First stop band for sound in a laminate of three layers

Longitudinal waves cross an infinite laminate of period 1, obeying −(p u′)′ = λ w u with λ = (2πν)². Its layers have thicknesses d = 0.2, 0.6 and 0.2, moduli p = 20, 10 and 10, and densities w = 1, 5 and 8. Bound the frequencies ν₁ and ν₂ at the edges of the first gap.

Bounds are rounded outwards (lower ones down, upper ones up). Percentages come from the printed numbers, and those after “at least” are rounded down.

The edges are the two lowest antiperiodic eigenvalues λⱼ = 1/xⱼ, and by Hadamard's theorem the period's transfer matrix has (2 + tr T)/4 = Π(1 − λxⱼ). A layer with r = d/p, m = wd and φ² = λrm multiplies (u, pu′) by [[cos φ, r sin φ/φ], [−λm sin φ/φ, cos φ]]. The running product T is a power series with exact rational coefficients, shown here cut short and rounded:

through layer | r | m | T₁₁ | T₁₂ | T₂₁ | T₂₂
1 | 0.01 | 0.2 | 1 − 0.001λ + 1.6667×10⁻⁷λ² | 0.01 − 3.3333×10⁻⁶λ | −0.2λ + 6.6667×10⁻⁵λ² | 1 − 0.001λ + 1.6667×10⁻⁷λ²
2 | 0.06 | 3 | 1 − 0.103λ + 0.0018042λ² | 0.07 − 0.0027633λ | −3.2λ + 0.11107λ² | 1 − 0.121λ + 0.0023502λ²
3 | 0.02 | 1.6 | 1 − 0.183λ + 0.0060575λ² | 0.09 − 0.00641λ | −4.8λ + 0.3356λ² | 1 − 0.249λ + 0.0093475λ²

The full, unrounded product has
(2 + tr T)/4 ≈ 1 − 0.108 λ + 0.00385125 λ² − 5.45413×10⁻⁵ λ³ + 4.12238×10⁻⁷ λ⁴ − 1.93423×10⁻⁹ λ⁵ + …

The xⱼ are the Green's operator's eigenvalues, all positive, and Newton's identities give its traces sₙ = Σ xⱼⁿ:
s₁ = Σr Σm/4 = 0.09×4.8/4 = 0.108
s₂ ≈ 0.108 s₁ − 0.00385125 × 2 ≈ 0.00396150
s₃ ≈ 0.108 s₂ − 0.00385125 s₁ + 5.45413×10⁻⁵ × 3 ≈ 0.000175531
s₄ ≈ 0.108 s₃ − 0.00385125 s₂ + 5.45413×10⁻⁵ s₁ − 4.12238×10⁻⁷ × 4 ≈ 7.94213×10⁻⁶
s₅ ≈ 0.108 s₄ − 0.00385125 s₃ + 5.45413×10⁻⁵ s₂ − 4.12238×10⁻⁷ s₁ + 1.93423×10⁻⁹ × 5 ≈ 3.62951×10⁻⁷

Since x₁ ≤ s₁, ν₁ ≥ 0.484 (Lyapunov, Krein). The ratio sₙ/sₙ₋₁ bounds x₁ from below, being a weighted mean of the xⱼ. Likewise the roots of (s₃ − xs₂)(s₅ − xs₄) = (s₄ − xs₃)² are Ritz values, and bound x₁ and x₂ from below. From these s₂ to s₅, x² − 0.067126x + 0.00096947 ≈ 0, so x₁ ≥ 0.046093 and x₂ ≥ 0.0210. Each leaves less of s₅ for the other: x₁⁵ + x₂⁵ ≤ s₅, with x₂ ≤ x₁, gives x₁ ≤ 0.051403 and x₂ ≤ 0.0435. The exact traces confirm all four. Without rounding, in terms of ν = 1/(2π√x), and ending at other traces, against a true gap of about 0.07786 (uncertified, from the roots of 2 + tr T):

last trace | ν₁ | ν₂ | share of the gap proved
1 | ≥ 0.484 | ≥ 0.684 | none
2 | [0.634, 0.832] | ≥ 0.754 | none
3 | [0.672, 0.757] | ≥ 0.754 | none
4 | [0.690, 0.748] | [0.759, 2.399] | 14.1%
5 | [0.701, 0.742] | [0.763, 1.098] | 27.0%
6 | [0.716, 0.730] | [0.780, 0.836] | 64.2%
7 | [0.7222, 0.7241] | [0.7967, 0.8048] | 93.2%
8 | [0.72298, 0.72317] | [0.8003, 0.8014] | 99.1%
9 | [0.723057, 0.723077] | [0.80085, 0.80099] | 99.9%

Nine traces take 44 ms and forbid 0.723077 < ν < 0.80085, a band 10% as wide as its central frequency. By their upper bounds, the two edges supply at least 44% and 36% of s₁, and 64% and 35% of s₃. The travel time is Σ√(rm) ≈ 0.0447 + 0.424 + 0.179, so Bragg's condition gives ν ≈ 0.772, inside the gap.